Ground-state phase diagram of the hard-core lattice gas on the checkerboard lattice

The infinite checkerboard lattice consists of the integer points (x, y) with x + y odd, with metric R² = x² + y². Only symmetries that also keep the grid of points with x and y both even count. Each site has an occupation n = 0 or 1, and H = Σ V nᵢnⱼ − Σ μ nᵢ, counting each pair once, with couplings labelled by symmetry class. No two particles may form a pair of class 1, 2 or 2′.

class | R² | example | pairs per site
1 | 2 | (1,0) to (0,1) | 2
2 | 4 | (−1,0) to (1,0) | 1
2′ | 4 | (0,1) to (2,1) | 1
3 | 8 | (−1,0) to (1,2) | 2
5 | 16 | (−3,0) to (1,0) | 1
5′ | 16 | (0,1) to (4,1) | 1

Bound the ground-state energy per site, E₀, for all real V₃, V₅, V₅′ and μ.

With spatial averages θ = ⟨n⟩ and P = ⟨nᵢnⱼ⟩, the energy per site is E = −μθ + 2V₃P₃ + V₅P₅ + V₅′P₅′. An inequality that holds in every state of a small cluster can be averaged over all the cluster's symmetry images. That makes it a linear constraint on these moments in any configuration, periodic or not. Below, a, b, c, … are the values on a cluster's sites, in order, and brackets give the classes of their pairs.

On the pair a (−3,0), b (1,0) [in class 5], L₁ = ⟨b(1−a)⟩ = θ − P₅ ≥ 0.
On (0,1), (4,1) [in class 5′], L₂ = ⟨b(1−a)⟩ = θ − P₅′ ≥ 0.
On the right triangle a (0,−1), b (−2,1), c (2,1) [ab, ac in class 3; bc in 5′], the integer N = b+c−a has ⟨N⟩ = θ and ⟨N²⟩ = 3θ − 4P₃ + 2P₅′, so N(N−1) ≥ 0 gives L₃ = θ − 2P₃ + P₅′ ≥ 0.
On (−1,0), (3,0), (1,2) [ac, bc in 3; ab in 5], (a+b−c)(a+b−c−1) ≥ 0 gives L₄ = θ − 2P₃ + P₅ ≥ 0.
On a (0,−1), b (2,−1), c (−1,0), d (1,0), e (3,0), f (0,1), g (2,1), k (1,2), add these lines, whose means follow the arrows:
  c + e − 2(a + b + d + f + g + k) → −10θ
  2(ag + bf) + ck + ek → 6P₃
  −4ce → −4P₅
  2(ak + bk) − (ae + bc + cg + ef) → 0, in a further class 4, with R² = 10
Over 23 allowed states the least sum is −2, so L₅ = 1 − 5θ + 3P₃ − 2P₅ ≥ 0.
On a (0,−1), b (−1,0), c (1,0), d (−2,1), e (0,1), f (2,1), g (−1,2), k (1,2), add:
  d + f − 2(a + b + c + e + g + k) → −10θ
  2(bk + cg) + ad + af → 6P₃
  −4df → −4P₅′
  2(ag + ak) − (bf + cd + dk + fg) → 0, in class 4
Over 23 allowed states the least sum is −2, so L₆ = 1 − 5θ + 3P₃ − 2P₅′ ≥ 0.
On a (1,−2), b (0,−1), c (2,−1), d (−1,0), e (1,0), f (3,0), g (0,1), k (2,1), l (1,2), add:
  d + f − (a + b + c + e + g + k + l) → −5θ
  bk + cg → 2P₃
  −2df → −2P₅
  al → P₅′
  ag + ak + bl + cl − (bf + cd + dk + fg) → 0, in class 4
Over 35 allowed states the least sum is −1, so L₇ = 1 − 5θ + 2P₃ − 2P₅ + P₅′ ≥ 0.
On the sites of L₇, add:
  a + l − (b + c + d + e + f + g + k) → −5θ
  bk + cg → 2P₃
  df → P₅
  −2al → −2P₅′
  bf + cd + dk + fg − (ag + ak + bl + cl) → 0, in class 4
Over 35 allowed states the least sum is −1, so L₈ = 1 − 5θ + 2P₃ + P₅ − 2P₅′ ≥ 0.
On the sites of L₇, add:
  2(d + f) − 2(a + b + c + e + g + k + l) → −10θ
  2(bk + cg) + ad + af + dl + fl → 8P₃
  −6df → −6P₅
  2al → 2P₅′
  2(ag + ak + bl + cl) − 2(bf + cd + dk + fg) → 0, in class 4
Over 35 allowed states the least sum is −2, so L₉ = 1 − 5θ + 4P₃ − 3P₅ + P₅′ ≥ 0.
On the sites of L₇, add:
  2(a + l) − 2(b + c + d + e + f + g + k) → −10θ
  2(bk + cg) + ad + af + dl + fl → 8P₃
  2df → 2P₅
  −6al → −6P₅′
  2(bf + cd + dk + fg) − 2(ag + ak + bl + cl) → 0, in class 4
Over 35 allowed states the least sum is −2, so L₁₀ = 1 − 5θ + 4P₃ + P₅ − 3P₅′ ≥ 0.
On a (−2,−1), b (0,−1), c (2,−1), d (−1,0), e (1,0), f (−2,1), g (0,1), k (2,1), l (−1,2), m (1,2), add:
  2(f + k) − 2(b + d + e + g + l + m) → −8θ
  2(dm + el) + ag + bf + bk + cg → 8P₃
  −2ac − 6fk → −8P₅′
  2(al + bl + bm + cm) − 2(dk + ef + fm + kl) → 0, in class 4
Over 43 allowed states the least sum is −2, so L₁₁ = 1 − 4θ + 4P₃ − 4P₅′ ≥ 0.
On a (1,−2), b (0,−1), c (2,−1), d (−1,0), e (1,0), f (3,0), g (−2,1), k (0,1), l (2,1), m (−1,2), o (1,2), add:
  3f − (b + c + e + k + l + m + o) → −4θ
  bl + ck + em + fo → 4P₃
  −4df → −4P₅
  al + bm + bo + co + go + lm − 3(bf + fk) → 0, in class 4
  cm − ag → 0, in a further class 6, with R² = 18
Over 64 allowed states the least sum is −1, so L₁₂ = 1 − 4θ + 4P₃ − 4P₅ ≥ 0.

These, with the obvious P₃ ≥ 0, P₅ ≥ 0 and P₅′ ≥ 0, enclose a polytope with 12 vertices. As E is linear, its least value at a vertex bounds E₀ from below.

vertex | k with Lₖ = 0 | θ | P₃ | P₅ | P₅′ | E
I | 1, 2, 3, 4 | 0 | 0 | 0 | 0 | 0
II | 1, 2, 3, 4, 5, 6, 7, 8, 11, 12 | 1/4 | 1/4 | 1/4 | 1/4 | (2V₃ + V₅ + V₅′ − μ)/4
III | 3, 4, 7, 8 | 1/4 | 1/8 | 0 | 0 | (V₃ − μ)/4
IV | 1, 2, 11, 12 | 1/8 | 0 | 1/8 | 1/8 | (V₅ + V₅′ − μ)/8
V | 1, 9, 12 | 1/8 | 0 | 1/8 | 0 | (V₅ − μ)/8
VI | 2, 10, 11 | 1/8 | 0 | 0 | 1/8 | (V₅′ − μ)/8
VII | 5, 6, 7, 8, 9, 10 | 1/5 | 0 | 0 | 0 | −μ/5
VIII | 1, 3, 7, 9, 12 | 1/6 | 1/12 | 1/6 | 0 | (V₃ + V₅ − μ)/6
IX | 2, 4, 8, 10, 11 | 1/6 | 1/12 | 0 | 1/6 | (V₃ + V₅′ − μ)/6
X | 5, 6, 9, 10, 11, 12 | 1/6 | 0 | 1/12 | 1/12 | (V₅ + V₅′ − 2μ)/12
XI | 5, 7, 9, 12 | 3/16 | 1/16 | 1/8 | 1/16 | (2V₃ + 2V₅ + V₅′ − 3μ)/16
XII | 6, 8, 10, 11 | 3/16 | 1/16 | 1/16 | 1/8 | (2V₃ + V₅ + 2V₅′ − 3μ)/16

Periodic structures realize these:
I: the empty lattice.
II: particles only at (0,1), with periods (2,2), (2,−2) (4-site √2×√2 cell).
III: particles only where 3x + y ≡ 1 mod 8 (8-site cell).
IV: particles only at (1,0), with periods (4,0), (0,4) (8-site 2×2 cell).
V: particles only where 2x + y ≡ 0 mod 8 (8-site cell).
VI: particles only where 2x + y ≡ 1 mod 8 (8-site cell).
VII: particles only where 2x − y ≡ 0 mod 5 (10-site √5×√5 cell).
VIII: particles only where 3x + 2y ≡ 1, 3 mod 12 (12-site cell).
IX: particles only where 3x + 2y ≡ 0, 2 mod 12 (12-site cell).
X: particles only where 3x + y ≡ 1 mod 12 (12-site cell).
XI: particles only where 4x + y ≡ 0, 1, 10 mod 16 (16-site cell).
XII: particles only where 4x + y ≡ 0, 9, 15 mod 16 (16-site cell).

As all 12 are realized, the bound is always exact. A realized vertex is a ground state wherever no adjacent vertex (in brackets) is lower, for example:
X: 6V₃ + 2V₅ + 2V₅′ ≥ μ (II), V₅ + V₅′ + μ ≥ 0 (IV), V₅ + μ ≥ 2V₅′ (V), V₅′ + μ ≥ 2V₅ (VI), 5V₅ + 5V₅′ + 2μ ≤ 0 (VII), 6V₃ + 2V₅ ≥ V₅′ + μ (XI), 6V₃ + 2V₅′ ≥ V₅ + μ (XII).
XI: 6V₃ + 2V₅ + 3V₅′ ≥ μ (II), 10V₃ + 10V₅ + 5V₅′ + μ ≤ 0 (VII), 2V₃ + 2V₅ + μ ≥ 3V₅′ (VIII), V₅′ + μ ≥ 6V₃ + 2V₅ (X).
XII: 6V₃ + 3V₅ + 2V₅′ ≥ μ (II), 10V₃ + 5V₅ + 10V₅′ + μ ≤ 0 (VII), 2V₃ + 2V₅′ + μ ≥ 3V₅ (IX), V₅ + μ ≥ 6V₃ + 2V₅′ (X).

The last table starts from the box in which each moment has its own range, and admits the Lₖ by cluster size. It counts the region's vertices and those that a structure realizes. The searches whose results were kept took 0.6 s, with candidate clusters and inequalities already listed.

inequalities | vertices | realized | relative volume
none | 16 | 1 | 4850
up to 2 sites | 10 | 1 | 1620
up to 3 sites | 9 | 1 | 808
up to 8 sites | 9 | 3 | 1.20
up to 9 sites | 11 | 8 | 1.04
up to 10 sites | 14 | 11 | 1.02
up to 11 sites | 12 | 12 | 1.00